A few dressed operators in place of all of T1 and T2: 7 electrons in 7 orbitals of the radical [CH2]C#COC with its C3–O bond stretched to 2.05 Å

The radical C₄H₅O (SMILES [CH2]C#COC, with its heavy atoms numbered from the left), with its C3–O bond stretched from 1.30 to 2.05 Å. Its heavy atoms lie in the xy plane. Bond lengths in Å: C2–C3 1.22; C1–H6 1.07. We keep 7 electrons in 7 localized ROHF/6-31G* orbitals of the doublet, and freeze the other 30. Filled in the mean field: 1 = σ(C1–H6), 2 = σ(C3–O), 3 = π(C2–C3). Half filled: 4 = pz(C1) − pz(C3). Empty: 5 = σ*(C3–O), 6 = π*(C2–C3), 7 = σ*(C1–H6).

H = Σ h_pq E_pq + ½ Σ (pq|rs)(E_pq E_rs − δ_qr E_ps), where E_pq = a_p†a_q + b_p†b_q, and a and b annihilate up and down electrons. Our bounds are for this finite model, defined by these rounded integrals, with h_pq = h_qp, (pq|rs) = (qp|rs) = (rs|pq) and all others zero. Repulsion integrals under 4 were replaced by their mean field. All energies are in millihartree.
h11 = −2521, h22 = −2153, h33 = −2231, h44 = −2107, h55 = −1866, h66 = −1909, h77 = −1588, h12 = −2, h13 = −37, h15 = 4, h16 = 7, h17 = −158, h25 = −267, h36 = 30, h37 = 4, h56 = 6, h57 = −2, h67 = −66
(11|11) = 699, (11|22) = 132, (11|33) = 223, (11|44) = 424, (11|55) = 132, (11|66) = 239, (11|77) = 646, (22|22) = 542, (22|33) = 312, (22|44) = 192, (22|55) = 550, (22|66) = 333, (22|77) = 132, (33|33) = 486, (33|44) = 286, (33|55) = 318, (33|66) = 489, (33|77) = 222, (44|44) = 452, (44|55) = 194, (44|66) = 303, (44|77) = 415, (55|55) = 592, (55|66) = 339, (55|77) = 132, (66|66) = 521, (66|77) = 238, (77|77) = 648
(14|14) = 33, (16|16) = 8, (17|17) = 155, (23|23) = 13, (24|24) = 6, (25|25) = 203, (26|26) = 23, (34|34) = 4, (35|35) = 12, (36|36) = 137, (37|37) = 4, (45|45) = 5, (46|46) = 4, (47|47) = 21, (56|56) = 22, (67|67) = 4
(11|13) = −8, (11|15) = −4, (11|16) = −48, (11|17) = 7, (11|25) = 23, (11|36) = 51, (11|37) = 24, (11|67) = −16, (22|13) = −4, (22|16) = 13, (22|17) = 10, (22|25) = −17, (22|36) = −89, (22|37) = −15, (22|67) = 7, (33|13) = 5, (33|16) = 20, (33|17) = 26, (33|25) = 102, (33|37) = −21, (44|13) = 5, (44|16) = −14, (44|17) = 89, (44|25) = 48, (44|36) = 32, (44|37) = 7, (44|67) = −15, (55|13) = −4, (55|16) = 14, (55|17) = 10, (55|25) = −46, (55|36) = −92, (55|37) = −15, (55|67) = 7, (66|13) = 7, (66|16) = 21, (66|17) = 33, (66|25) = 113, (66|36) = 8, (66|37) = −20, (77|13) = −7, (77|16) = −42, (77|17) = −13, (77|25) = 23, (77|36) = 50, (77|37) = 26, (77|67) = −15
(13|17) = 10, (13|36) = 12, (14|47) = 23, (16|25) = 6, (17|25) = 4, (17|36) = 11, (17|37) = −5, (17|67) = −17, (23|26) = −16, (23|35) = 12, (23|56) = −15, (24|45) = 5, (25|36) = −41, (25|37) = −7, (26|35) = −14, (26|56) = 22, (35|56) = −15, (36|37) = 5, (36|67) = −11

Can we bound the energy E of the lowest doublet to within 0.3 with a few well-chosen sums of cubic operators? The variational 2-RDM (two-electron reduced density matrix) lower bound, or bootstrap, is a semidefinite program. Its unknowns are the one- and two-body moments (expectation values), and it minimizes ⟨H⟩ under conditions that the true state meets. The moments that it finds, the minimizer, need not be those of any state. They can be taken real, and averaged over spin rotations and the changes of orbitals' signs that leave H unchanged. For an open shell, averaging over rotations makes the program smaller but the bound weaker. We start with the sum rules ⟨N⟩ = 7, ⟨E_pq N⟩ = 7⟨E_pq⟩ and ⟨S²⟩ = ¾, and with ⟨O†O⟩ ≥ 0 for every O that removes two electrons (the P condition), adds two (Q) or moves one (G). The three-index conditions T1 and T2 are large, so we impose them only on a few chosen operators, such as eigenvectors of their matrices at the current minimizer. Each can give a separate inequality, or a row of a small matrix, which covers their combinations too. At each step we try further conditions, shortlist them by their results, and from that list keep the cheapest that meets the target, or else the cheapest that gains at least half as much as the best.

For orbital 1, say, α1 = a1†a1, β1 = b1†b1, α1′ = 1 − α1, n1 = E11, m1 = 2 − n1, S1 is its spin, and z1 and d1 project on zero and double occupation. A configuration lists the number of electrons in each orbital. The upper bound comes from a trial state, here the lowest doublet eigenvector, at −9887.247. Its main configurations, with their weights rounded down, are 2221000 88.4%, 2021200 7.1%, 2201020 2.3%, 0221002 0.66%, 2111110 0.59%, 2001220 0.22%. Numbers are computed in floating point unless they are called proved. Proved bounds are rounded outwards. Unproved energies and gains can be off by 1 in their last digit, as we round them so that they add up. Working uses the printed numbers, an expectation value given without working uses the unrounded moments, and a 0 may be a small number rounded.

Step 1. P, Q and G give −9892.724, which leaves a gap of 5.477. We show a few of the moments, rounded, in units of 10⁻⁴. We mostly pick ones that differ a lot from the trial state's, or that a test below depends on.
moment | meaning | trial state | minimizer
d6 | π*(C2–C3) doubly occupied | 265 | 315
S2·S4 | spin correlation of σ(C3–O) and orbital 4 | −3 | 105
S3·S4 | spin correlation of π(C2–C3) and orbital 4 | 1 | −157
S4·S6 | spin correlation of orbital 4 and π*(C2–C3) | 1 | 66
E63² | a pair from π(C2–C3) to π*(C2–C3) | −3194 | −3374
E23E65 | electrons from π(C2–C3) to σ(C3–O) and from σ*(C3–O) to π*(C2–C3) | 660 | 880
E52E63 | electrons from σ(C3–O) to σ*(C3–O) and from π(C2–C3) to π*(C2–C3) | 709 | 994
Against the trial state, the minimizer changes the terms of H that move no electrons by +6.39. Among the others, it saves most on moving two electrons from σ(C3–O) and π(C2–C3) to σ*(C3–O) and π*(C2–C3) (−2.76), then a pair from π(C2–C3) to π*(C2–C3) (−2.46), then a pair from σ(C3–O) to σ*(C3–O) (−1.42).

Erdahl's T1 condition is ⟨O†O + OO†⟩ ≥ 0 for any sum O of products of three annihilators. The three-body terms cancel. T2 is like T1, but for products of a creator followed by two annihilators.
We count one eigenvector for each spin multiplet, and mark the quartets with a star. T1's lowest eigenvalues are −133, −98, −86, −80, −65, −55, −53, −53, −44, −40, −32, −29, −24. T2's lowest eigenvalues are −209, −142, −131, −129, −122, −115, −113, −109, −104, −100, −96*, −93, −89. The lowest eigenvector of T2 begins 0.81 a2†a4b2 − 0.41 a2†b4a2 + 0.40 b2†b4b2 + 0.05 b5†b4b2 + 0.05 a2†a5b4. These terms carry 99% of its weight, and on their own give ⟨O†O + OO†⟩ = −169.

To find the numbered tests, we scan thousands of simple three-index inequalities at the minimizer, and pick a few that it breaks, favouring short ones with a large estimated gain.

(1) This tests the amplitude for moving two electrons from π(C2–C3) and σ*(C3–O) to σ(C3–O) and π*(C2–C3) with the T2 operators u = b6†a3a6 and v = b5†a2a6, writing (u,v) for ⟨u†v + vu†⟩.
(u,u) = ⟨α3α6β6′ + α3′α6′β6⟩ = ⟨α6 − α3′α6 + α3′β6 − α6β6⟩ = 326 − 325 + 322 − 315 = 8
(v,v) = ⟨α2β5′α6 + α2′β5α6′⟩ = ⟨α6 + α2′β5 − α2′α6 − β5α6⟩ = 326 + 798 − 90 − 93 = 941
(u,v) = ⟨−a2†b6†b5a3⟩ = −221
For O = 5u + v, (O,O) = 25(8) + 941 + 10(−221) = −1069, which is impossible. The trial state gives 151.

T2′ extends T2 by letting each of its two squares add its own single annihilators, on any of the same orbitals, to O. Three sets in braces give the orbitals for each of O's three factors. Eigenvectors halfway to the trial state are taken at the mean of its moments and the minimizer's.
A condition's cost is its number of Lagrange multipliers: one for an equation or inequality, and r(r + 1)/2 for each spin block with r rows, which makes 3724 for P, Q and G. Its gain is the rise in the bound when we add it and solve again.
To search for good orbitals for a type of condition, we estimate the gains of many choices, solve with up to three of the most promising, and list the best. Other candidates may just take the orbitals of a numbered test. In all we solve with 12 conditions, and list 11.
condition | cost | gain
lowest T2 eigenvector | 1 | 0.047
(1) alone | 1 | 0.772
11 lowest T1 eigenvectors as separate inequalities | 11 | 1.231
11 lowest T2 eigenvectors as separate inequalities | 11 | 1.243
22 lowest T1 eigenvectors as separate inequalities | 22 | 1.232
11 lowest T2 eigenvectors as one matrix | 56 | 1.338
11 lowest T2 eigenvectors halfway to the trial state as one matrix | 56 | 1.558
11 lowest T1 eigenvectors as one matrix | 66 | 1.444
11 lowest T1 eigenvectors halfway to the trial state as one matrix | 66 | 1.676
T2′ on the commutators [H, a_p] | 231 | 0.000
T2 on {3,6,7}†{2,5}{5,6} | 276 | 1.500
We keep the 11 lowest T2 eigenvectors as separate inequalities, and the gap falls to 4.234.

Step 2.
moment | meaning | trial state | minimizer
m2n5 | holes in σ(C3–O) times electrons in σ*(C3–O) | 3043 | 3137
S3·S4 | spin correlation of π(C2–C3) and orbital 4 | 1 | 148
S4·S5 | spin correlation of orbital 4 and σ*(C3–O) | −17 | −137
E65² | a pair from σ*(C3–O) to π*(C2–C3) | 72 | 237
E52E63 | electrons from σ(C3–O) to σ*(C3–O) and from π(C2–C3) to π*(C2–C3) | 709 | 949

T1's lowest eigenvalues are −155, −63, −61, −54, −52, −49*, −37, −32, −30, −24, −23, −21, −20. T2's lowest eigenvalues are −178, −155, −95, −91, −88, −81, −78, −75, −70, −68*, −65, −64, −61*. The lowest eigenvector of T2 begins 0.80 a3†a4b3 − 0.40 a3†b4a3 + 0.39 b3†b4b3 + 0.12 a2†a4b2 − 0.07 a6†b6a4. These terms carry 97% of its weight, and on their own give ⟨O†O + OO†⟩ = −146.

(2) This tests the amplitude for moving a pair from σ*(C3–O) to π*(C2–C3) with the T1 operators u = a2a5b5 and v = a2a6b6.
(u,u) = ⟨α2α5β5 + α2′α5′β5′⟩ = ⟨α2′ − α2′α5 − α2′β5 + α5β5⟩ = 798 − 781 − 787 + 750 = −20, which is already impossible
(v,v) = ⟨α2α6β6 + α2′α6′β6′⟩ = ⟨α2′ − α2′α6 − α2′β6 + α6β6⟩ = 798 − 53 − 51 + 283 = 977
(u,v) = ⟨a6†b6†b5a5⟩ = 119
For O = 10u − v, (O,O) = 100(−20) + 977 − 20(119) = −3403, which is impossible. The trial state gives 389.

We solve with 12 conditions, and list 10.
condition | cost | gain
lowest T1 eigenvector | 1 | 0.067
(2) alone | 1 | 0.303
11 lowest T1 eigenvectors as separate inequalities | 11 | 0.702
11 lowest T2 eigenvectors as separate inequalities | 11 | 0.724
11 lowest T1 eigenvectors as one matrix | 56 | 0.822
11 lowest T1 eigenvectors halfway to the trial state as one matrix | 56 | 0.978
11 lowest T2 eigenvectors as one matrix | 56 | 0.776
11 lowest T2 eigenvectors halfway to the trial state as one matrix | 56 | 0.957
T2 on {3,6}†{2,5}{3,6} | 172 | 0.675
11 lowest T2 eigenvectors in one matrix with those kept | 213 | 0.904
We keep the 11 lowest T2 eigenvectors as separate inequalities, and the gap falls to 3.510.

Step 3.
moment | meaning | trial state | minimizer
d5 | σ*(C3–O) doubly occupied | 740 | 737
m2n5 | holes in σ(C3–O) times electrons in σ*(C3–O) | 3043 | 3124
S3·S4 | spin correlation of π(C2–C3) and orbital 4 | 1 | 41
S4·S6 | spin correlation of orbital 4 and π*(C2–C3) | 1 | −28
E52E63 | electrons from σ(C3–O) to σ*(C3–O) and from π(C2–C3) to π*(C2–C3) | 709 | 958

T1's lowest eigenvalues are −142, −71, −41*, −39, −37, −36, −35, −35, −33, −32, −31, −30, −24. T2's lowest eigenvalues are −199, −147, −114, −73, −69, −63, −62, −62*, −58, −58, −56, −54, −52. The lowest eigenvector of T2 begins 0.63 a5†b5a4 + 0.34 a6†b6a4 + 0.32 b5†b5b4 − 0.31 a5†a5b4 + 0.27 a6†b5a4. These terms carry 78% of its weight, and on their own give ⟨O†O + OO†⟩ = 14, so the small terms are what makes it negative.

(3) This tests a diagonal element of T1 on σ(C3–O) and σ*(C3–O), with u = a2a5b5.
(u,u) = ⟨α2α5β5 + α2′α5′β5′⟩ = ⟨α2′ − α2′α5 − α2′β5 + α5β5⟩ = 801 − 777 − 785 + 737 = −24, which is impossible. The trial state gives 1.4.

Braces limit O to some orbitals.
We solve with 12 conditions, and list 10.
condition | cost | gain
lowest T1 eigenvector | 1 | 0.009
T1 on {2,5} | 3 | 0.201
11 lowest T1 eigenvectors as separate inequalities | 11 | 0.251
11 lowest T2 eigenvectors as separate inequalities | 11 | 0.158
11 lowest T1 eigenvectors as one matrix | 56 | 0.424
11 lowest T1 eigenvectors halfway to the trial state as one matrix | 56 | 0.540
11 lowest T2 eigenvectors as one matrix | 56 | 0.196
T2 on {5,6}†{6}{1,2,3,5} | 172 | 0.456
22 lowest T2 eigenvectors as one matrix | 181 | 0.326
11 lowest T2 eigenvectors in one matrix with those kept | 471 | 0.475
We keep the 11 lowest T1 eigenvectors halfway to the trial state as one matrix, and the gap falls to 2.970.

Step 4.
moment | meaning | trial state | minimizer
z1 | σ(C1–H6) empty | 75 | 87
m1n5 | holes in σ(C1–H6) times electrons in σ*(C3–O) | 27 | 152
n5n7 | electrons in σ*(C3–O) times electrons in σ*(C1–H6) | 29 | 130
E71 | an electron from σ(C1–H6) to σ*(C1–H6) | −19 | −18
E41E74 | electrons from σ(C1–H6) to orbital 4 and from orbital 4 to σ*(C1–H6) | −514 | −688
Against the trial state, the minimizer changes the terms of H that move no electrons by +2.62. Among the others, it saves most on moving an electron from σ(C1–H6) to σ*(C1–H6) (−0.91), then a pair from σ(C3–O) to σ*(C3–O) (−0.86), then a pair from π(C2–C3) to π*(C2–C3) (−0.80).

T1's lowest eigenvalues are −59, −39, −33, −31, −29, −28, −27, −22, −19, −17, −16, −15*, −15. T2's lowest eigenvalues are −74, −63, −57, −55, −51, −50, −49, −48, −45, −44, −39, −38, −37. The lowest eigenvector of T2 begins 0.64 a5†b5a4 + 0.33 a6†b6a4 − 0.33 a5†a5b4 + 0.31 b5†b5b4 − 0.24 a3†a4b3. These terms carry 78% of its weight, and on their own give ⟨O†O + OO†⟩ = 16.

(4) This tests the amplitude for moving an electron from σ(C1–H6) to σ*(C1–H6) with the T2 operators u = b1†a1a7 and v = b4†a1a4.
(u,u) = ⟨α1β1′α7 + α1′β1α7′⟩ = ⟨α1′ − α1′β1′ − α1′α7 + β1′α7⟩ = 88 − 87 − 86 + 86 = 1
(v,v) = ⟨α1α4β4′ + α1′α4′β4⟩ = ⟨α4 − α1′α4 + α1′β4 − α4β4⟩ = 4997 − 51 + 43 − 1 = 4988
(u,v) = ⟨−a7†b4†b1a4⟩ = 233
For O = 20u − v, (O,O) = 400(1) + 4988 − 40(233) = −3932, which is impossible. The trial state gives 2526. Mixing in 3932/6458 ≈ 61% of the trial state would repair it, so alone it can close at most that much of the gap.

We solve with 12 conditions, and list 10.
condition | cost | gain
lowest T1 eigenvector | 1 | 0.020
(4) alone | 1 | 0.115
11 lowest T1 eigenvectors as separate inequalities | 11 | 0.146
11 lowest T2 eigenvectors as separate inequalities | 11 | 0.158
11 lowest T1 eigenvectors as one matrix | 66 | 0.201
11 lowest T2 eigenvectors as one matrix | 66 | 0.205
11 lowest T2 eigenvectors halfway to the trial state as one matrix | 66 | 0.325
T2 on {3,6}†{2,5}{3,6} | 172 | 0.259
11 lowest T1 eigenvectors in one matrix with those kept | 232 | 0.303
11 lowest T2 eigenvectors in one matrix with those kept | 499 | 0.509
We keep the 11 lowest T2 eigenvectors halfway to the trial state as one matrix, and the gap falls to 2.645.

Step 5.
moment | meaning | trial state | minimizer
d7 | σ*(C1–H6) doubly occupied | 75 | 86
n5n7 | electrons in σ*(C3–O) times electrons in σ*(C1–H6) | 29 | 143
S2·S4 | spin correlation of σ(C3–O) and orbital 4 | −3 | 33
E41E74 | electrons from σ(C1–H6) to orbital 4 and from orbital 4 to σ*(C1–H6) | −514 | −660
E52E63 | electrons from σ(C3–O) to σ*(C3–O) and from π(C2–C3) to π*(C2–C3) | 709 | 860

T1's lowest eigenvalues are −78, −33, −29, −27, −22, −19, −18, −17, −15, −15, −15*, −14, −13. T2's lowest eigenvalues are −120, −82, −47, −44, −43, −42, −37, −36, −36, −35, −32, −31, −30*. The lowest eigenvector of T2 begins 0.71 a2†a4b2 − 0.35 a2†b4a2 + 0.35 b2†b4b2 + 0.27 a3†a4b3 + 0.17 a3†a4b2. These terms carry 85% of its weight, and on their own give ⟨O†O + OO†⟩ = −20.

(5) This tests the amplitude for moving an electron from σ(C1–H6) to σ*(C1–H6) with the T2 operators u = b7†a1a7 and v = b4†a4a7.
(u,u) = ⟨α1α7β7′ + α1′α7′β7⟩ = ⟨α7 − α1′α7 + α1′β7 − α7β7⟩ = 89 − 85 + 85 − 86 = 3
(v,v) = ⟨α4β4′α7 + α4′β4α7′⟩ = ⟨β4 − α4β4 + α4α7 − β4α7⟩ = 4997 − 1 + 40 − 50 = 4986
(u,v) = ⟨−a4†b7†b4a1⟩ = 224
For O = 20u − v, (O,O) = 400(3) + 4986 − 40(224) = −2774, which is impossible. The trial state gives 3615.

We solve with 12 conditions, and list 10.
condition | cost | gain
(5) with any coefficients | 3 | 0.088
11 lowest T1 eigenvectors as separate inequalities | 11 | 0.163
11 lowest T2 eigenvectors as separate inequalities | 11 | 0.144
11 lowest T1 eigenvectors halfway to the trial state as one matrix | 48 | 0.346
11 lowest T1 eigenvectors as one matrix | 56 | 0.206
11 lowest T2 eigenvectors as one matrix | 66 | 0.207
11 lowest T2 eigenvectors halfway to the trial state as one matrix | 66 | 0.402
T1 on {2,3,5}{3,5,6}{3,5,6} | 163 | 0.302
11 lowest T1 eigenvectors in one matrix with those kept | 213 | 0.349
11 lowest T2 eigenvectors in one matrix with those kept | 906 | 0.637
We keep the 11 lowest T1 eigenvectors halfway to the trial state as one matrix, and the gap falls to 2.299.

Step 6.
moment | meaning | trial state | minimizer
d6 | π*(C2–C3) doubly occupied | 265 | 274
n5n7 | electrons in σ*(C3–O) times electrons in σ*(C1–H6) | 29 | 129
S4·S5 | spin correlation of orbital 4 and σ*(C3–O) | −17 | −57
S5·S6 | spin correlation of σ*(C3–O) and π*(C2–C3) | −45 | −53
E52E63 | electrons from σ(C3–O) to σ*(C3–O) and from π(C2–C3) to π*(C2–C3) | 709 | 894

T1's lowest eigenvalues are −48, −47, −28, −27, −24, −19, −18, −18, −17, −16, −14*, −13, −11. T2's lowest eigenvalues are −72, −62, −53, −45, −43, −42, −41, −38, −35, −33, −31, −30, −29. The lowest eigenvector of T2 begins 0.51 a2†a4b2 − 0.37 a6†b6a4 + 0.33 a3†a4b3 + 0.28 a1†a4b1 − 0.26 a2†b4a2. These terms carry 65% of its weight, and on their own give ⟨O†O + OO†⟩ = 630.

(6) This tests the spins and occupations of σ(C1–H6), σ*(C3–O) and π*(C2–C3) with the T2 operators u = b6†a5a6 and v = b1†a1a5.
(u,u) = ⟨α5α6β6′ + α5′α6′β6⟩ = ⟨β6 + α5α6 − α5β6 − α6β6⟩ = 299 + 24 − 59 − 274 = −10, which is already impossible
(v,v) = ⟨α1β1′α5 + α1′β1α5′⟩ = ⟨α1′ − α1′β1′ − α1′α5 + β1′α5⟩ = 85 − 83 − 24 + 27 = 5
(u,v) = ⟨a1†b6†b1a6⟩ = 3
For O = 2u − v, (O,O) = 4(−10) + 5 − 4(3) = −47, which is impossible. The trial state gives 23.4.

We solve with 12 conditions, and list 10.
condition | cost | gain
(6) with any coefficients | 3 | 0.054
11 lowest T1 eigenvectors as separate inequalities | 11 | 0.132
11 lowest T2 eigenvectors as separate inequalities | 11 | 0.141
22 lowest T1 eigenvectors as separate inequalities | 22 | 0.144
11 lowest T1 eigenvectors as one matrix | 56 | 0.163
11 lowest T2 eigenvectors as one matrix | 66 | 0.169
11 lowest T2 eigenvectors halfway to the trial state as one matrix | 66 | 0.324
T2 on {3,6}†{3,6}{2,5,7} | 378 | 0.114
11 lowest T1 eigenvectors in one matrix with those kept | 445 | 0.427
11 lowest T2 eigenvectors in one matrix with those kept | 906 | 0.479
We keep the 11 lowest T2 eigenvectors halfway to the trial state as one matrix, and the gap falls to 1.975.

We stop here, at our limit of six steps.

These six additions cost 258, and fall short of the target. Leaving out each addition in turn would lose 0.229, 0.276, 1.046, 0.599, 0.490 and 0.324. For comparison, P, Q and G would leave 1.187 with all of T1 at a cost of 6958, or 0.103 with all of T2′ at a cost of 74781.

For the member of the multiplet with Sz = S, which S₊ annihilates, instead of the average over rotations, P, Q and G alone would cost 10675 and leave an energy gap of 3.948.

For the conditions that we kept, the Lagrange multipliers write H as a constant plus terms with nonnegative expectation values (a sum-of-squares certificate, too long to print). Rounding them and the trial state, checking in exact arithmetic and rounding the result outwards proves −9889.223 ≤ E ≤ −9887.247.
Evaluating the certificate in the trial state shows where the remaining gap is, rounded so as to add up: 0.167 in P, 0.114 in Q, 0.895 in G, 0.186 in step 1's addition, 0.140 in step 2's addition, 0.125 in step 3's addition, 0.132 in step 4's addition, 0.121 in step 5's addition and 0.095 in step 6's addition.